Boundary terms in a cluster bound for the spinless t–V model on the two-leg ladder with flux π at n = 1/2

Spinless fermions move on an infinite one-dimensional lattice with sites A and B in each cell. Each cell's bonds, with the far end's cell offset in brackets, are of two types:
  α: A–A(1), with t = 1; B–B(1), with t = −1
  β (rungs): A–B, with t = 1.5
Each site has three bonds.

  H = Σ_bonds [−t T_ij + V q_i q_j],

with T_ij = c†_i c_j + h.c. and q_i = n_i − ½. Here V = 6. There are n = 1/2 fermions per site, or 1 per cell, and e is the ground-state energy per site.

Take the cluster A0 B0 A1 B1 A2 B2 A3 B3 A4, with sites numbered 1 to 9 in that order. Sites are named by position, so B1 is site B of cell 1. Which equalities between the means of equivalent operators raise its lower bound on e most, starting from equal weights?

Bounds are rounded outwards (lower ones down, upper ones up). Gaps and percentages come from the printed numbers.

Averaging a ground state over the lattice's symmetries keeps its energy and gives equivalent terms equal means. All sites are equivalent. Symmetries may change signs of c, so within a type a hopping on a bond of opposite t counts with a minus sign. So if a cluster operator h has the same total coefficient, for each type of term, as one cell of H, then 2e = ⟨h⟩, which is at least the lowest level λ of h over all sectors of particle number. Particle–hole symmetry makes a chemical potential unnecessary. A cluster's means refer to the lowest state of h, or to a mixture if there are several. The cluster has the bonds α 13 24 35 46 57 68 79, β 12 34 56 78. Equal weights give
  h = −(2/7)(T_13 + T_35 + T_57 + T_79) + (2/7)(T_24 + T_46 + T_68) − 0.375(T_12 + T_34 + T_56 + T_78) + (12/7)(q_1 q_3 + q_2 q_4 + q_3 q_5 + q_4 q_6 + q_5 q_7 + q_6 q_8 + q_7 q_9) + 1.5(q_1 q_2 + q_3 q_4 + q_5 q_6 + q_7 q_8),
and e ≥ −2.47928. The largest sector has 126 states. Some of the means that should agree are (uncertified)
  T_13 0.257, −T_24 0.259, T_35 0.190, −T_46 0.183, T_57 0.183, −T_68 0.253, T_79 0.327;
  q_1 q_3 −0.216, q_2 q_4 −0.216, q_3 q_5 −0.220, q_4 q_6 −0.216, q_5 q_7 −0.215, q_6 q_8 −0.227, q_7 q_9 −0.233;
  T_12 0.436, T_34 0.268, T_56 0.253, T_78 0.288.

Upper bounds come from trial states. Uncorrelated sites, filled at random, have energy 0. A Hartree–Fock state in a doubled cell (densities that differ by up to 0.94 on equivalent sites) gives e ≤ −2.42622. A matrix-product state of bond dimension 16 gives e ≤ −2.43020. A gap is the distance from a lower bound to −2.43020, relative to the energy 2.43020 gained over the uncorrelated sites.

If operators F and G are equivalent in the lattice, a multiple of F − G may be added to h, and the best one forces ⟨F⟩ = ⟨G⟩. The sign changes can also make a mean vanish. Such operators are left out here, although forcing them to zero may gain more than any of these relations. For the five types of operator whose means disagree most, among simple ones on up to three orbitals, imposing just the most violated relation gives
  T_12 − T_56, with mean 0.183: e ≥ −2.47320;
  T_79 − T_57, with mean 0.144: e ≥ −2.47625;
  −q_6 T_14 + q_6 T_89, with mean 0.031: e ≥ −2.47072;
  q_3 T_89 + q_8 T_23, with mean 0.031: e ≥ −2.47096;
  −q_4 T_89 + q_8 T_14, with mean 0.030: e ≥ −2.47100.
Each step below makes such trials and keeps the best, reoptimizing all coefficients. An arrow is a translation, and ~ another symmetry.
step | F | G | their sites | ⟨F⟩, ⟨G⟩ before | both after | lower bound | its rise as a share of the starting gap
1 | −q_6 T_14 | −q_6 T_89 | B2 A0 B1 ~ B2 B3 A4 | 0.012, −0.019 | −0.005 | −2.47072 | 17%
2 | q_3 T_89 | −q_8 T_23 | A1 B3 A4 ~ B3 B0 A1 | 0.013, −0.016 | −0.001 | −2.46483 | 12%
3 | T_12 | T_78 | A0 B0 → A3 B3 | 0.382, 0.251 | 0.307 | −2.46231 | 5.1%
4 | q_4 q_6 | q_2 q_4 | B1 B2 → B0 B1 | −0.212, −0.225 | −0.220 | −2.45933 | 6.1%
5 | T_12 | T_56 | A0 B0 → A2 B2 | 0.338, 0.249 | 0.289 | −2.45593 | 6.9%
6 | q_3 q_4 | q_1 q_2 | A1 B1 → A0 B0 | −0.226, −0.237 | −0.231 | −2.44859 | 15%
7 | T_13 | T_35 | A0 A1 → A1 A2 | 0.254, 0.154 | 0.193 | −2.44576 | 5.8%
8 | q_1 q_8 | q_2 q_7 | A0 B3 ~ B0 A3 | 0.214, 0.205 | 0.210 | −2.44413 | 3.3%
9 | q_5 q_7 | q_7 q_9 | A2 A3 → A3 A4 | −0.218, −0.229 | −0.221 | −2.44146 | 5.4%
10 | −T_68 | T_13 | B2 B3 ~ A0 A1 | 0.216, 0.182 | 0.191 | −2.44106 | 0.8%
11 | −q_2 T_18 | q_7 T_18 | B0 A0 B3 ~ A3 A0 B3 | 0.012, −0.001 | 0.002 | −2.44072 | 0.7%
12 | q_1 q_7 | q_2 q_8 | A0 A3 ~ B0 B3 | −0.209, −0.214 | −0.211 | −2.44030 | 0.9%
13 | q_1 T_36 | −q_8 T_36 | A0 A1 B2 ~ B3 A1 B2 | 0.004, −0.001 | 0.002 | −2.43973 | 1.2%
14 | −T_24 | T_57 | B0 B1 ~ A2 A3 | 0.191, 0.176 | 0.185 | −2.43962 | 0.2%
15 | −T_46 | T_79 | B1 B2 ~ A3 A4 | 0.190, 0.179 | 0.188 | −2.43958 | 0.1%

At step 6 the largest mismatch, 0.062 between −T_46 and T_57, would have gained 0.00099, against 0.00734 for the one kept. Steps 1, 2, 8, 11, 12 and 13 bring in operators that h did not contain. Rounded to three decimals, the final certificate adds to h
  0.151(−q_6 T_14 + q_6 T_89) + 0.211(q_3 T_89 + q_8 T_23) − 0.042(T_12 − T_78) + 1.063(q_4 q_6 − q_2 q_4) + 0.271(T_12 − T_56) + 2.579(q_3 q_4 − q_1 q_2) + 0.235(T_13 − T_35) + 1.178(q_1 q_8 − q_2 q_7) + 1.169(q_5 q_7 − q_7 q_9) + 0.127(−T_68 − T_13) + 0.038(−q_2 T_18 − q_7 T_18) + 0.701(q_1 q_7 − q_2 q_8) + 0.532(q_1 T_36 + q_8 T_36) + 0.028(−T_24 − T_57) + 0.017(−T_46 − T_79).
With 0, 1, 2, … fermions the lowest levels are about 4.50, −0.004, −2.90, −4.880, −4.879, −4.879, −4.880, −2.90, −0.004, 4.50. The proved minimum gives e ≥ −4.87952/2 = −2.43976. A separate certificate, not shown, has less rounded coefficients, and its own minimum over all particle numbers gives −2.43958.

Optimizing the weights of H's terms imposes 18 relations and gives −2.43950. Whole families add to that:
family | more relations | lower bound | share of that gap closed
+ q_i q_j | 18 | −2.43855 | 10%
+ T_ij | 6 | −2.43915 | 3.8%
+ the families on up to two orbitals together | 24 | −2.43850 | 11%
+ the families on up to three orbitals together | 112 | −2.43812 | 15%
The single families' largest mismatches at the optimized weights are q_3 q_9 −0.211 against q_2 q_8 −0.215; T_39 −0.013 against −T_28 −0.102.
The last row includes 88 relations from families that were not tried alone. The last row took 13 s from a warm start, and the 15 chosen relations reach 96% of its gain over their starting point.

The gap 0.00792 of the best bound splits among the terms of H by the difference of their uncertified means (each T as on the first bond of its type):
term | coefficient per site | mean in the bound | in the best trial state | part of the gap
T_ij on α bonds | −1 | 0.18209 | 0.16896 | 0.0131
q_i q_j on α bonds | 6 | −0.22209 | −0.22567 | −0.0215
T_ij on β bonds | −0.75 | 0.29229 | 0.26461 | 0.0208
q_i q_j on β bonds | 3 | −0.23475 | −0.23625 | −0.0045

Result: −2.43812 ≤ e ≤ −2.43020, a gap of 0.33%. The lower bound comes from adding the families on up to three orbitals together, by a separate certificate that is not shown.